Choosing operators to bound an observable: one C–H σ bond and one C–N σ bond of nitrosomethane with its C–N bond stretched to 1.95 Å

Nitrosomethane (CH₃NO, SMILES CN=O), with its C–N bond stretched from 1.44 to 1.95 Å. Bond lengths in Å: C–H6 1.09. We keep 4 electrons in 4 atom-centred combinations of RHF/6-31G* orbitals, and freeze the other 20. They are 1 = sp(C→H6), 2 = s(H6), 3 = sp(C→N), 4 = sp(N→C).

Let a_p and b_p remove an up and a down electron from orbital p, and E_pq = a_p†a_q + b_p†b_q. Then H = Σ h_pq E_pq + ½ Σ (pq|rs) (E_pq E_rs − δ_qr E_ps) is defined by these rounded integrals, with h_pq = h_qp and (pq|rs) = (qp|rs) = (rs|pq). Any others are set to zero. That can drop small repulsion integrals, apart from their mean field, which we add to h. With that and the rounding, this H is only a model of the active space. Energies are in millihartree.
h11 = −1812, h22 = −1447, h33 = −1732, h44 = −1529, h12 = −424, h13 = −118, h14 = −25, h23 = −1, h24 = −4, h34 = −212
(11|11) = 800, (11|22) = 497, (11|33) = 588, (11|44) = 290, (22|22) = 818, (22|33) = 358, (22|44) = 217, (33|33) = 637, (33|44) = 372, (44|44) = 802
(12|12) = 14, (13|13) = 59, (23|23) = 6, (34|34) = 10
(11|12) = 8, (11|13) = 10, (11|14) = 2, (11|23) = 2, (11|24) = −2, (11|34) = −7, (22|12) = 24, (22|13) = 4, (22|14) = 3, (22|23) = −22, (22|24) = −4, (33|12) = −13, (33|13) = 25, (33|14) = 2, (33|23) = 15, (33|34) = 10, (44|12) = −4, (44|13) = 25, (44|14) = −6, (44|23) = 11
(12|13) = 2, (12|23) = −3, (13|14) = −4, (13|34) = 6

E₀ is the lowest energy of this finite-basis H for 4 electrons with total spin 0. ⟨H⟩ is linear in the moments γ_pq = ⟨E_pq⟩ and Γ(pq|rs) = ⟨E_pq E_rs⟩ − δ_qr γ_ps, the spin-free one- and two-electron reduced density matrices (RDMs). As H is real, we can take the state to be real, with γ_pq = γ_qp and Γ(pq|rs) = Γ(rs|pq) = Γ(qp|sr). Minimizing ⟨H⟩ over all values of the moments that meet a chosen set of necessary conditions is a semidefinite program, and gives a lower bound (the variational 2-RDM method, or bootstrap).

Our operators are the excitations E_pq, the triplet excitations M_pq = √6 b_p†a_q, the singlet pairs S_pq = b_q a_p + b_p a_q, the triplet pairs T_pq = √6 a_q a_p, the hole pairs S† and T†, and c_p = √2 a_p and c†. The square roots only clear fractions. Averaging a state over all directions of its spin leaves γ and Γ unchanged, so we always do so, for trial states too. Then γ and Γ determine the averages of our operators' products. Normal ordering gives
⟨E_pq†E_rs⟩ = δ_pr γ_qs + Γ(qp|rs)
⟨M_pq†M_rs⟩ = 3δ_pr γ_qs − Γ(qp|rs) − 2Γ(qs|rp)
⟨S_pq†S_rs⟩ = Γ(pr|qs) + Γ(ps|qr)
⟨T_pq†T_rs⟩ = Γ(pr|qs) − Γ(ps|qr)

The N-representability conditions that we impose are:
- Sum rules, two for the number of electrons and one for the total spin: Σ γ_pp = 4, Σ_r Γ(pq|rr) = 3γ_pq and Σ_r Γ(pr|rq) = 0.
- Box bounds: 0 ≤ γ_pp ≤ 2, 0 ≤ Γ(pp|qq) ≤ 4, and any other γ is within ±1 and Γ within ±2.
- ⟨A†A⟩ ≥ 0 for each single operator A above.
- The square O†O has ⟨O†O⟩ ≥ 0 for every real combination O of the operators in a chosen basis, so that their moment matrix ⟨A†B⟩ is positive semidefinite. It has a block for each type of operator, and the constant 1 counts as type E. Complete blocks give the P (S, T), Q (S†, T†) and G (E, M) conditions.

This H is small enough to diagonalize, so we do that first. To make a trial state, we take the main kets of the exact lowest state, and optimize and round their amplitudes. This trial state, which we don't normalize, gives an upper bound. In its kets, pq creates the singlet pair a_p†b_q† + a_q†b_p†, and pp creates a_p†b_p†.
ψ = 100|12 34⟩ + 93|11 34⟩ + 84|11 44⟩ + 81|12 44⟩ + 72|22 34⟩ + 54|12 33⟩ + 54|22 44⟩ + 47|11 33⟩ + 43|22 33⟩ − 10|11 24⟩ + 6|14 22⟩ − 5|11 23⟩ + 4|13 24⟩ − 4|33 44⟩ + 3|13 22⟩ − 3|24 33⟩
Its energy is U ≈ −5220.233, and its correlation energy, counted from the determinant of its most occupied natural orbitals, is 49. The orbitals hold 1.12, 0.89, 0.86 and 1.13 electrons. By the gap we mean U minus the lower bound, and by a gain or loss a rise or fall of the lower bound. We also solve with complete blocks beforehand, and use that bound and E₀ to judge our progress and decide when to stop.

We want to bound X = γ12 in the lowest state with this number and spin. It is the bond order between orbitals 1 and 2, and is 0.9740 in ψ. That lowest state has ⟨H⟩ ≤ U, so we add that to the conditions, and find the least and the greatest X that they allow. We start from an empty basis, and add 22 operators by a greedy search for the energy's bound. That gives this basis:
Complete blocks: S†
Block E: E31, E32
Block S: all but S14, S24, S34 and S44
Block T: all but T14 and T24

We first find the interval that complete blocks allow, so that we can stop if ours gets nearly as narrow. At each step we look for single operators or groups of up to three that would rule out the solution at either end, and shortlist them by cheap estimates that use ψ. We try each candidate by solving for both ends again, and keep the one that narrows the interval most per operator. Those that we show or work through are picked afterwards: the winner, the best for each end and for the energy, and a sample that favours the better ones. We give each with the lowest eigenvalue that its block would have at each end's solution, and with what it would gain for the energy's own lower bound. The ends are rounded outwards, and their rises and falls follow from the rounded ends. Choices are made before rounding, and ties or very near ties are broken arbitrarily. Gains, losses and computed bounds follow from the rounded gaps, so a very small gain or loss shows as zero. Moments, matrix entries, weights and other diagnostics are each rounded from unrounded values, so they can disagree in the last digits, or show as zero when small. Numbers are computed in floating point unless they are called proved. Proved bounds are also rounded outwards, and the proof rounds U up. By the minimizer we mean the optimal moments, taken near their analytic centre if they aren't unique.

Step 1. Now 0.704 ≤ X ≤ 1.000, and the gap is 47.8. We try 24 candidates, and show 8.
The solution with the least X has Γ(44|44) = 0.03 (0.46 in ψ), Γ(34|44) = 0.70 (0.55 in ψ; coefficient 0 in ⟨H⟩), Γ(33|44) = 0.54 and Γ(34|43) = 0.54. For O = S44 − 0.7 S34,
⟨O†O⟩ = 2Γ(44|44) + 0.49[Γ(33|44) + Γ(34|43)] − 2.8Γ(34|44) = 0.06 + 0.53 − 1.96 = −1.37, against 0.03 in ψ.
add | eigenvalue at the least X | at the greatest | rise of the least X | fall of the greatest | gain for the energy
E21 | −0.0056 | −0.00055 | 0.001 | 0.000 | 0.7
E41 | −1.1 | −1.2 | 0.017 | 0.000 | 6.1
E44 | −0.013 | −0.0034 | 0.000 | 0.000 | 0.1
M23, M24 | −1.8 | −0.86 | 0.030 | 0.000 | 6.4
S34 | −0.25 | −0.15 | 0.008 | 0.001 | 2.3
S34, S44 | −0.95 | −0.16 | 0.117 | 0.001 | 10.0
T14 | −2.4 | −2.2 | 0.030 | 0.000 | 7.5
T24 | −0.39 | −0.16 | 0.001 | 0.000 | 0.1
We keep S34 and S44.

Step 2. Now 0.821 ≤ X ≤ 0.999, and the gap is 37.8. We try 21 candidates, and show 9.
The solution with the least X has Γ(13|41) = −1.52 (−0.51 in ψ; coefficient −8 in ⟨H⟩, counting every term with this moment), Γ(11|34) = 2 (1.02 in ψ; coefficient −14 in ⟨H⟩), Γ(11|33) = 0.43 (0.94 in ψ), Γ(11|44) = 1.89, Γ(13|31) = −0.20 and Γ(14|41) = −0.90. For O = T13 − 0.7 T14,
⟨O†O⟩ = [Γ(11|33) − Γ(13|31)] + 0.49[Γ(11|44) − Γ(14|41)] − 1.4[Γ(11|34) − Γ(13|41)] = 0.63 + 1.37 − 4.93 = −2.93, against 0.21 in ψ.
add | at the least | at the greatest | rise | fall | energy
E11 | −0.0044 | −0.00088 | 0.001 | 0.000 | 0.3
E14 | −0.0012 | −0.000002 | 0.000 | 0.000 | 0.0
E22, E33, E34 | −0.80 | −0.37 | 0.046 | 0.003 | 9.2
E34 | −0.0048 | −0.052 | 0.001 | 0.001 | 1.3
E42 | −0.27 | −0.22 | 0.004 | 0.000 | 1.0
M23, M24 | −1.1 | −0.93 | 0.015 | 0.002 | 5.7
M31, M41 | −1.0 | −0.94 | 0.015 | 0.002 | 5.7
S14 | −0.076 | −0.30 | 0.001 | 0.001 | 0.5
T14 | −2.2 | −2.3 | 0.014 | 0.003 | 6.6
We keep T14, which takes a triplet pair from sp(C→H6) and sp(N→C).

Step 3. Now 0.835 ≤ X ≤ 0.996, and the gap is 31.2. We try 23 candidates, and show 6.
The solution with the least X has Γ(23|32) = −0.63 (−0.37 in ψ; coefficient 6 in ⟨H⟩). For A = E32, B = E31 and C = 1,
⟨A†A⟩ = γ22 + Γ(23|32) = 0.2215
⟨A†B⟩ = γ12 + Γ(13|32) = 0.4549, ⟨B†B⟩ = γ11 + Γ(13|31) = 0.934
⟨A†C⟩ = γ23 = −0.058, ⟨B†C⟩ = γ13 = 0.033, ⟨C†C⟩ = 1
So O = A − 0.5B + 0.1C has ⟨O†O⟩ = −0.0048, against 0.12 in ψ.
add | at the least | at the greatest | rise | fall | energy
1 | −0.0044 | −0.00094 | 0.001 | 0.000 | 0.5
E11, E12, E44 | −0.40 | −0.011 | 0.059 | 0.001 | 12.6
E11, E44 | −0.32 | −0.0074 | 0.030 | 0.000 | 0.5
E12 | −0.010 | −0.0020 | 0.001 | 0.000 | 0.7
E41 | −0.22 | −0.35 | 0.000 | 0.000 | 0.0
T13†, T23†, T24† | −0.51 | −0.66 | 0.004 | 0.000 | 0.1
We keep E11, E12 and E44.

Step 4. Now 0.8943 ≤ X ≤ 0.9947, and the gap is 18.61. We try 22 candidates, and show 11.
The solution with the least X has Γ(33|44) = 0.705 (0.67 in ψ), Γ(33|34) = 0.349 (0.363 in ψ; coefficient 20 in ⟨H⟩), Γ(34|43) = 0.70 (0.66 in ψ; coefficient 10 in ⟨H⟩), γ33 = 0.854, γ34 = 0.918, γ44 = 1.134 and Γ(33|33) = 0.177. For O = M34 − 0.8 M33,
⟨O†O⟩ = [3γ44 − 2Γ(33|44) − Γ(34|43)] + 0.64[3γ33 − 3Γ(33|33)] − 1.6[3γ34 − 3Γ(33|34)] = 1.292 + 1.300 − 2.731 = −0.139, against 0.012 in ψ.
add | at the least | at the greatest | rise | fall | energy
1 | −0.0029 | −0.0016 | 0.0002 | 0.0002 | 0.09
E13 | −0.014 | −0.0016 | 0.0030 | 0.0002 | 0.96
E21 | −0.020 | −0.0031 | 0.0035 | 0.0004 | 1.35
E34 | −0.022 | −0.00070 | 0.0016 | 0.0000 | 0.27
E41 | −0.34 | −0.36 | 0.0002 | 0.0002 | 0.15
E43 | −0.19 | −0.34 | 0.0017 | 0.0000 | 0.16
M11, M12 | −0.078 | −0.0077 | 0.0054 | 0.0005 | 3.08
M33, M34 | −0.090 | −0.0025 | 0.0081 | 0.0000 | 2.56
M33, M44 | −0.073 | −0.0046 | 0.0056 | 0.0002 | 1.60
M43, M44 | −0.088 | −0.0047 | 0.0078 | 0.0001 | 2.95
S24 | −0.044 | −0.0041 | 0.0014 | 0.0000 | 0.73
We keep M33 and M34.

Step 5. Now 0.9024 ≤ X ≤ 0.9947, and the gap is 16.05. We try 25 candidates, and show 9.
The solution with the least X has Γ(14|32) = 0.17 (−0.44 in ψ; coefficient 0 in ⟨H⟩). For A = M12, B = M43, C = M34 and D = M21,
⟨A†A⟩ = 3γ22 − 2Γ(11|22) − Γ(12|21) = 0.59
⟨A†B⟩ = −Γ(12|34) − 2Γ(14|32) = −0.51, ⟨B†B⟩ = 3γ33 − 2Γ(33|44) − Γ(34|43) = 0.56
⟨A†C⟩ = −Γ(12|43) − 2Γ(13|42) = −0.11, ⟨B†C⟩ = −3Γ(34|34) = −0.87, ⟨C†C⟩ = 3γ44 − 2Γ(33|44) − Γ(34|43) = 1.39
⟨A†D⟩ = −3Γ(12|12) = −0.89, ⟨B†D⟩ = −Γ(12|43) − 2Γ(13|42) = −0.11, ⟨C†D⟩ = −Γ(12|34) − 2Γ(14|32) = −0.51, ⟨D†D⟩ = 3γ11 − 2Γ(11|22) − Γ(12|21) = 1.46
So O = A + B + 0.7C + 0.6D has ⟨O†O⟩ = −1.7, against 0.07 in ψ.
add | at the least | at the greatest | rise | fall | energy
E13 | −0.015 | −0.0018 | 0.0038 | 0.0004 | 1.38
E14 | −0.027 | −0.00087 | 0.0016 | 0.0001 | 0.87
E21 | −0.030 | −0.0033 | 0.0065 | 0.0005 | 1.46
E22 | −0.0032 | −0.0013 | 0.0005 | 0.0002 | 0.04
E33 | −0.0032 | −0.0020 | 0.0003 | 0.0003 | 0.31
E34 | −0.018 | −0.00053 | 0.0012 | 0.0001 | 0.15
E42 | −0.0031 | −0.049 | 0.0002 | 0.0003 | 0.25
M12, M21, M43 | −0.59 | −0.58 | 0.0012 | 0.0004 | 1.03
T24 | −0.71 | −0.74 | 0.0006 | 0.0002 | 0.36
We keep E21, which moves an electron from sp(C→H6) to s(H6).

Step 6. Now 0.9089 ≤ X ≤ 0.9942, and the gap is 14.59. We try 25 candidates, and show 9.
The solution with the least X has Γ(11|44) = 1.45 (1.29 in ψ). For A = E11, B = E12, C = E44 and D = E14,
⟨A†A⟩ = γ11 + Γ(11|11) = 1.677
⟨A†B⟩ = γ12 + Γ(11|12) = 1.477, ⟨B†B⟩ = γ22 + Γ(12|21) = 1.493
⟨A†C⟩ = Γ(11|44) = 1.452, ⟨B†C⟩ = Γ(12|44) = 1.063, ⟨C†C⟩ = γ44 + Γ(44|44) = 1.58
⟨A†D⟩ = γ14 + Γ(11|14) = 0.155, ⟨B†D⟩ = γ24 + Γ(12|41) = −0.038, ⟨C†D⟩ = Γ(14|44) = 0.050, ⟨D†D⟩ = γ44 + Γ(14|41) = 0.47
So O = A − 0.7B − 0.45C − 0.3D has ⟨O†O⟩ = −0.030, against 0.11 in ψ.
add | at the least | at the greatest | rise | fall | energy
E14 | −0.027 | −0.0017 | 0.0020 | 0.0001 | 0.80
E22 | −0.061 | −0.012 | 0.0209 | 0.0042 | 7.66
E33 | −0.020 | −0.0018 | 0.0050 | 0.0001 | 0.83
E41 | −0.34 | −0.36 | 0.0001 | 0.0002 | 0.42
E43 | −0.27 | −0.35 | 0.0011 | 0.0000 | 0.04
M11, M21 | −0.30 | −0.38 | 0.0000 | 0.0004 | 0.25
M21 | −0.081 | −0.17 | 0.0000 | 0.0000 | 0.00
M24 | −0.0053 | −0.00087 | 0.0007 | 0.0000 | 0.60
M43 | −0.0053 | −0.0049 | 0.0003 | 0.0001 | 1.03
We keep E22, which counts the electrons in s(H6).

Step 7. Now 0.9298 ≤ X ≤ 0.9900, and the gap is 6.93. We try 20 candidates, and show 9.
The solution with the least X has Γ(14|32) = 0.18 (−0.44 in ψ; coefficient 0 in ⟨H⟩), γ11 = 1.15, γ12 = 0.93, γ22 = 0.86, Γ(13|31) = −0.55, Γ(13|32) = −0.44, Γ(13|41) = −0.59, Γ(14|41) = −0.61 and Γ(23|32) = −0.32. For O = E31 + 0.9 E41 − 0.8 E32,
⟨O†O⟩ = [γ11 + Γ(13|31)] + 0.81[γ11 + Γ(14|41)] + 0.64[γ22 + Γ(23|32)] + 1.8Γ(13|41) − 1.6[γ12 + Γ(13|32)] − 1.44Γ(14|32) = 0.60 + 0.44 + 0.35 − 1.06 − 0.78 − 0.26 = −0.71, against 0.18 in ψ.
add | at the least | at the greatest | rise | fall | energy
1 | −0.0070 | −0.0050 | 0.0070 | 0.0006 | 1.18
E14 | −0.014 | −0.00083 | 0.0011 | 0.0001 | 0.21
E34 | −0.10 | −0.15 | 0.0000 | 0.0001 | 0.08
E41 | −0.31 | −0.36 | 0.0022 | 0.0009 | 0.87
E42 | −0.036 | −0.050 | 0.0018 | 0.0010 | 0.92
M12, M21 | −0.34 | −0.35 | 0.0014 | 0.0000 | 0.12
M12, M21, M43 | −0.64 | −0.63 | 0.0039 | 0.0003 | 0.88
S14 | −0.071 | −0.0067 | 0.0018 | 0.0002 | 0.39
T24 | −0.67 | −0.75 | 0.0033 | 0.0012 | 1.10
We keep the constant.

Step 8. Now 0.9368 ≤ X ≤ 0.9894, and the gap is 5.75. We try 24 candidates, and show 6.
The solution with the least X has Γ(13|42) = −0.39 (−0.45 in ψ; coefficient 0 in ⟨H⟩) and Γ(12|43) = 1.00 (0.94 in ψ; coefficient 0 in ⟨H⟩). For A = M34, B = M33 and C = M12,
⟨A†A⟩ = 3γ44 − 2Γ(33|44) − Γ(34|43) = 1.398
⟨A†B⟩ = 3γ34 − 3Γ(33|34) = 1.671, ⟨B†B⟩ = 3γ33 − 3Γ(33|33) = 2.00
⟨A†C⟩ = −Γ(12|43) − 2Γ(13|42) = −0.22, ⟨B†C⟩ = −Γ(12|33) − 2Γ(13|32) = −0.01, ⟨C†C⟩ = 3γ22 − 2Γ(11|22) − Γ(12|21) = 0.67
So O = A − 0.8B + 0.3C has ⟨O†O⟩ = −0.063, against 0.079 in ψ.
add | at the least | at the greatest | rise | fall | energy
E14 | −0.0045 | −0.00051 | 0.0006 | 0.0000 | 0.10
E41 | −0.32 | −0.35 | 0.0013 | 0.0007 | 0.62
E42 | −0.022 | −0.048 | 0.0019 | 0.0010 | 0.76
M12 | −0.037 | −0.000025 | 0.0033 | 0.0000 | 0.28
M13 | −0.0033 | −0.0013 | 0.0004 | 0.0001 | 0.13
M22 | −0.0030 | −0.000065 | 0.0005 | 0.0000 | 0.03
We keep M12, which moves an electron from s(H6) to sp(C→H6) and flips its spin.

Step 9. Now 0.9401 ≤ X ≤ 0.9894, and the gap is 5.47. We try 22 candidates, and show 7.
The solution with the greatest X has Γ(11|12) = 0.535 (0.556 in ψ; coefficient 16 in ⟨H⟩) and γ11 = 1.07 (1.12 in ψ). For A = M12, B = M11 and C = M34,
⟨A†A⟩ = 3γ22 − 2Γ(11|22) − Γ(12|21) = 1.1219
⟨A†B⟩ = 3γ12 − 3Γ(11|12) = 1.3635, ⟨B†B⟩ = 3γ11 − 3Γ(11|11) = 1.6583
⟨A†C⟩ = −Γ(12|43) − 2Γ(13|42) = −0.004, ⟨B†C⟩ = −Γ(11|34) − 2Γ(13|41) = 0.061, ⟨C†C⟩ = 3γ44 − 2Γ(33|44) − Γ(34|43) = 1.36
So O = A − 0.82B + 0.04C has ⟨O†O⟩ = −0.0013, against 0.024 in ψ.
add | at the least | at the greatest | rise | fall | energy
E14 | −0.0035 | −0.00051 | 0.0003 | 0.0000 | 0.09
E23 | −0.00050 | −0.00013 | 0.0005 | 0.0000 | 0.09
E42 | −0.045 | −0.048 | 0.0035 | 0.0012 | 1.11
M11 | −0.014 | −0.0084 | 0.0001 | 0.0001 | 0.16
M23 | −0.0047 | −0.0013 | 0.0007 | 0.0001 | 0.24
S14 | −0.063 | −0.010 | 0.0028 | 0.0005 | 0.53
S14, S24 | −0.067 | −0.032 | 0.0030 | 0.0010 | 0.91
We keep E42, which moves an electron from s(H6) to sp(N→C).

Step 10. Now 0.9436 ≤ X ≤ 0.9882, and the gap is 4.36. We try 23 candidates, and show 8.
The solution with the least X has Γ(22|22) = 0.24 (0.31 in ψ) and Γ(12|42) = 0.002 (−0.016 in ψ; coefficient 0 in ⟨H⟩). For A = S22, B = S13, C = S12 and D = S14,
⟨A†A⟩ = 2Γ(22|22) = 0.472
⟨A†B⟩ = 2Γ(12|32) = −0.033, ⟨B†B⟩ = Γ(11|33) + Γ(13|31) = 0.386
⟨A†C⟩ = 2Γ(12|22) = 0.759, ⟨B†C⟩ = Γ(11|23) + Γ(12|31) = −0.007, ⟨C†C⟩ = Γ(11|22) + Γ(12|21) = 1.23
⟨A†D⟩ = 2Γ(12|42) = 0.005, ⟨B†D⟩ = Γ(11|34) + Γ(13|41) = 0.520, ⟨C†D⟩ = Γ(11|24) + Γ(12|41) = −0.063, ⟨D†D⟩ = Γ(11|44) + Γ(14|41) = 0.76
So O = A + 0.8B − 0.6C − 0.6D has ⟨O†O⟩ = −0.072, against 0.053 in ψ.
add | at the least | at the greatest | rise | fall | energy
E41 | −0.35 | −0.39 | 0.0001 | 0.0001 | 0.09
E43 | −0.32 | −0.36 | 0.0000 | 0.0000 | 0.01
M21, M43 | −0.65 | −0.68 | 0.0011 | 0.0006 | 0.44
M24 | −0.0047 | −0.0025 | 0.0008 | 0.0003 | 0.30
M44 | −0.00030 | −0.0014 | 0.0000 | 0.0001 | 0.08
S14 | −0.050 | −0.0025 | 0.0014 | 0.0001 | 0.15
S24 | −0.046 | −0.0037 | 0.0005 | 0.0001 | 0.18
T13†, T34† | −0.0013 | 0.0001 | 0.0000 | 0.0000 | 0.00
We keep S14, which takes a singlet pair from sp(C→H6) and sp(N→C).

Step 11. Now 0.9450 ≤ X ≤ 0.9881, and the gap is 4.21. We try 21 candidates, and show 10.
The solution with the least X has Γ(12|34) = 0.19 (0.86 in ψ; coefficient 0 in ⟨H⟩) and Γ(14|32) = 0.19 (−0.44 in ψ; coefficient 0 in ⟨H⟩). For A = T14, B = T13 and C = T24,
⟨A†A⟩ = Γ(11|44) − Γ(14|41) = 1.94
⟨A†B⟩ = Γ(11|34) − Γ(13|41) = 1.57, ⟨B†B⟩ = Γ(11|33) − Γ(13|31) = 1.49
⟨A†C⟩ = Γ(12|44) − Γ(14|42) = 1.63, ⟨B†C⟩ = Γ(12|34) − Γ(14|32) = 0, ⟨C†C⟩ = Γ(22|44) − Γ(24|42) = 1.47
So O = A − 0.8B − 0.8C has ⟨O†O⟩ = −1.3, against 0.33 in ψ.
add | at the least | at the greatest | rise | fall | energy
E13 | −0.0022 | −0.00038 | 0.0007 | 0.0001 | 0.16
E23 | −0.00061 | −0.00017 | 0.0003 | 0.0000 | 0.05
E34 | −0.14 | −0.19 | 0.0001 | 0.0000 | 0.00
E43 | −0.31 | −0.36 | 0.0002 | 0.0000 | 0.01
M11, M43 | −0.50 | −0.50 | 0.0007 | 0.0004 | 0.26
M13 | −0.0023 | −0.0010 | 0.0005 | 0.0001 | 0.13
M22 | −0.0089 | −0.014 | 0.0002 | 0.0001 | 0.03
M24 | −0.0067 | −0.0021 | 0.0012 | 0.0003 | 0.31
M43 | −0.30 | −0.26 | 0.0000 | 0.0000 | 0.02
T24 | −0.69 | −0.76 | 0.0002 | 0.0001 | 0.10
We keep M24, which moves an electron from sp(N→C) to s(H6) and flips its spin.

Step 12. Now 0.9462 ≤ X ≤ 0.9878, and the gap is 3.90. We try 20 candidates, and show 9.
The solution with the greatest X has Γ(12|22) = 0.451 (0.420 in ψ; coefficient 48 in ⟨H⟩) and Γ(22|22) = 0.37 (0.31 in ψ). For A = M12, B = M22 and C = M34,
⟨A†A⟩ = 3γ22 − 2Γ(11|22) − Γ(12|21) = 1.0985
⟨A†B⟩ = −3Γ(12|22) = −1.3521, ⟨B†B⟩ = 3γ22 − 3Γ(22|22) = 1.6664
⟨A†C⟩ = −Γ(12|43) − 2Γ(13|42) = −0.063, ⟨B†C⟩ = −Γ(22|34) − 2Γ(23|42) = −0.012, ⟨C†C⟩ = 3γ44 − 2Γ(33|44) − Γ(34|43) = 1.38
So O = A + 0.8B + 0.05C has ⟨O†O⟩ = −0.0022, against 0.015 in ψ.
add | at the least | at the greatest | rise | fall | energy
E14 | −0.0015 | −0.00020 | 0.0006 | 0.0001 | 0.09
E23 | −0.00084 | −0.00017 | 0.0003 | 0.0000 | 0.04
M13 | −0.0029 | −0.0014 | 0.0003 | 0.0001 | 0.09
M21, M43 | −0.66 | −0.68 | 0.0006 | 0.0005 | 0.29
M22 | −0.0030 | −0.0088 | 0.0001 | 0.0001 | 0.00
M23 | −0.0027 | −0.0010 | 0.0002 | 0.0001 | 0.03
M43 | −0.30 | −0.26 | 0.0000 | 0.0000 | 0.00
S24 | −0.0064 | −0.011 | 0.0001 | 0.0002 | 0.13
T24 | −0.69 | −0.75 | 0.0000 | 0.0000 | 0.05
We keep E14, which moves an electron from sp(N→C) to sp(C→H6).

Step 13. Now 0.9468 ≤ X ≤ 0.9877, and the gap is 3.81. We try 20 candidates, and show 9.
The solution with the least X has Γ(14|32) = 0.19 (−0.44 in ψ; coefficient 0 in ⟨H⟩). For A = M12, B = M43 and C = M21,
⟨A†A⟩ = 3γ22 − 2Γ(11|22) − Γ(12|21) = 0.72
⟨A†B⟩ = −Γ(12|34) − 2Γ(14|32) = −0.56, ⟨B†B⟩ = 3γ33 − 2Γ(33|44) − Γ(34|43) = 0.59
⟨A†C⟩ = −3Γ(12|12) = −1.05, ⟨B†C⟩ = −Γ(12|43) − 2Γ(13|42) = −0.13, ⟨C†C⟩ = 3γ11 − 2Γ(11|22) − Γ(12|21) = 1.60
So O = A + 0.7B + 0.6C has ⟨O†O⟩ = −0.57, against 0.36 in ψ.
add | at the least | at the greatest | rise | fall | energy
E24 | −0.0076 | −0.00026 | 0.0004 | 0.0000 | 0.05
M11 | −0.0030 | −0.011 | 0.0000 | 0.0000 | 0.01
M21 | −0.31 | −0.37 | 0.0000 | 0.0000 | 0.00
M21, M43 | −0.67 | −0.68 | 0.0006 | 0.0004 | 0.27
M22 | −0.0015 | −0.011 | 0.0000 | 0.0000 | 0.01
M22, M43 | −0.50 | −0.50 | 0.0004 | 0.0002 | 0.14
M23 | −0.0011 | −0.0011 | 0.0001 | 0.0001 | 0.03
S24 | −0.0066 | −0.011 | 0.0001 | 0.0002 | 0.13
T13†, T23†, T24† | −0.57 | −0.60 | 0.0000 | 0.0000 | 0.00
We keep M21 and M43.

Step 14. Now 0.9474 ≤ X ≤ 0.9873, and the gap is 3.54. We try 21 candidates, and show 10.
The solution with the least X has Γ(13|42) = −0.432 (−0.454 in ψ; coefficient 0 in ⟨H⟩) and γ33 = 0.860 (0.865 in ψ). For A = M43, B = M44, C = M12 and D = M21,
⟨A†A⟩ = 3γ33 − 2Γ(33|44) − Γ(34|43) = 0.58573
⟨A†B⟩ = 3γ34 − 3Γ(34|44) = 1.07772, ⟨B†B⟩ = 3γ44 − 3Γ(44|44) = 2.0075
⟨A†C⟩ = −Γ(12|34) − 2Γ(14|32) = 0.0773, ⟨B†C⟩ = −Γ(12|44) − 2Γ(14|42) = 0.0323, ⟨C†C⟩ = 3γ22 − 2Γ(11|22) − Γ(12|21) = 0.730
⟨A†D⟩ = −Γ(12|43) − 2Γ(13|42) = −0.0853, ⟨B†D⟩ = −Γ(12|44) − 2Γ(14|42) = 0.0323, ⟨C†D⟩ = −3Γ(12|12) = −1.0539, ⟨D†D⟩ = 3γ11 − 2Γ(11|22) − Γ(12|21) = 1.602
So O = A − 0.54B + 0.2C + 0.2D has ⟨O†O⟩ = −0.0010, against 0.0039 in ψ.
add | at the least | at the greatest | rise | fall | energy
E13 | −0.0049 | −0.0010 | 0.0008 | 0.0001 | 0.12
E34 | −0.0020 | −0.0019 | 0.0002 | 0.0001 | 0.01
E34, E43 | −0.015 | −0.0019 | 0.0026 | 0.0005 | 0.42
E43 | −0.0082 | −0.0018 | 0.0005 | 0.0002 | 0.19
M11 | −0.028 | −0.029 | 0.0003 | 0.0005 | 0.17
M31 | −0.0016 | −0.00056 | 0.0001 | 0.0001 | 0.02
M44 | −0.0015 | −0.00080 | 0.0002 | 0.0000 | 0.02
S24 | −0.0038 | −0.0085 | 0.0001 | 0.0002 | 0.08
T24 | −0.00030 | −0.0015 | 0.0001 | 0.0000 | 0.01
T13†, T14†, T34† | −0.000061 | −0.000089 | 0.0000 | 0.0000 | 0.00
We keep E34 and E43.

Step 15. Now 0.9500 ≤ X ≤ 0.9868, and the gap is 3.12. We try 20 candidates, and show 8.
The solution with the least X has Γ(11|22) = 0.618 (0.584 in ψ) and Γ(11|12) = 0.568 (0.556 in ψ; coefficient 16 in ⟨H⟩). For A = M21, B = M11 and C = M43,
⟨A†A⟩ = 3γ11 − 2Γ(11|22) − Γ(12|21) = 1.596
⟨A†B⟩ = −3Γ(11|12) = −1.7034, ⟨B†B⟩ = 3γ11 − 3Γ(11|11) = 1.829
⟨A†C⟩ = −Γ(12|43) − 2Γ(13|42) = −0.097, ⟨B†C⟩ = −Γ(11|34) − 2Γ(13|41) = −0.008, ⟨C†C⟩ = 3γ33 − 2Γ(33|44) − Γ(34|43) = 0.58
So O = A + 0.93B + 0.2C has ⟨O†O⟩ = −0.0090, against 0.024 in ψ.
add | at the least | at the greatest | rise | fall | energy
E13, E24 | −0.018 | −0.0052 | 0.0041 | 0.0006 | 0.62
E13, E24, E41 | −0.018 | −0.0071 | 0.0049 | 0.0009 | 0.80
M11 | −0.035 | −0.021 | 0.0019 | 0.0009 | 0.50
M13 | −0.00056 | −0.00021 | 0.0001 | 0.0000 | 0.04
M41 | −0.0023 | −0.00064 | 0.0001 | 0.0000 | 0.02
M44 | −0.0041 | −0.00033 | 0.0003 | 0.0000 | 0.03
S24 | −0.0031 | −0.0063 | 0.0004 | 0.0001 | 0.09
T13†, T14†, T34† | 0.0001 | −0.00020 | 0.0000 | 0.0000 | 0.01
We keep M11, which flips the spin in sp(C→H6).

Step 16. Now 0.9519 ≤ X ≤ 0.9859, and the gap is 2.617. We try 21 candidates, and show 7.
add | at the least | at the greatest | rise | fall | energy
E13, E23 | −0.0064 | −0.0027 | 0.0017 | 0.0007 | 0.355
E13, E24 | −0.016 | −0.0057 | 0.0044 | 0.0011 | 0.694
E23 | −0.00017 | −0.00024 | 0.0001 | 0.0000 | 0.024
E23, E24 | −0.011 | −0.0037 | 0.0029 | 0.0008 | 0.506
E41 | −0.0023 | −0.0035 | 0.0004 | 0.0002 | 0.069
M13 | −0.00020 | −0.00010 | 0.0000 | 0.0000 | 0.005
M31 | −0.0024 | −0.00023 | 0.0002 | 0.0000 | 0.022
We keep E13 and E24.

We have added 23 operators. We stop here to keep the program small. A greedy search for the energy's bound, in which we allow larger groups, would have added the constant, E11, E12, E13, E14, E21, E22, E23, E24, E33, E34, E41, E42, E43, M11, M12, M21, M33, M34, M43, S34, S44 and T14 instead.
basis | least X | greatest X | energy's gap
chosen for X | 0.9563 | 0.9848 | 1.923
chosen for the energy | 0.9572 | 0.9844 | 1.749
complete | 0.9592 | 0.9833 | 1.362

For a proof, we bound H + fX from below with our basis, where 1/|f| is about the multiplier of the energy condition at each end. The certificates, rounded to rational numbers and verified in exact arithmetic, prove that in every state with this number and spin:
⟨H⟩ + 210X ≥ −5019.410, so ⟨H⟩ ≤ −5220.233 gives X ≥ 0.9563.
⟨H⟩ − 370X ≥ −5584.590, so ⟨H⟩ ≤ −5220.233 gives X ≤ 0.9848.
So we have proved 0.9563 ≤ X ≤ 0.9848 in the lowest state of this H with this number and spin. The exact state from our earlier diagonalization has X ≈ 0.9736.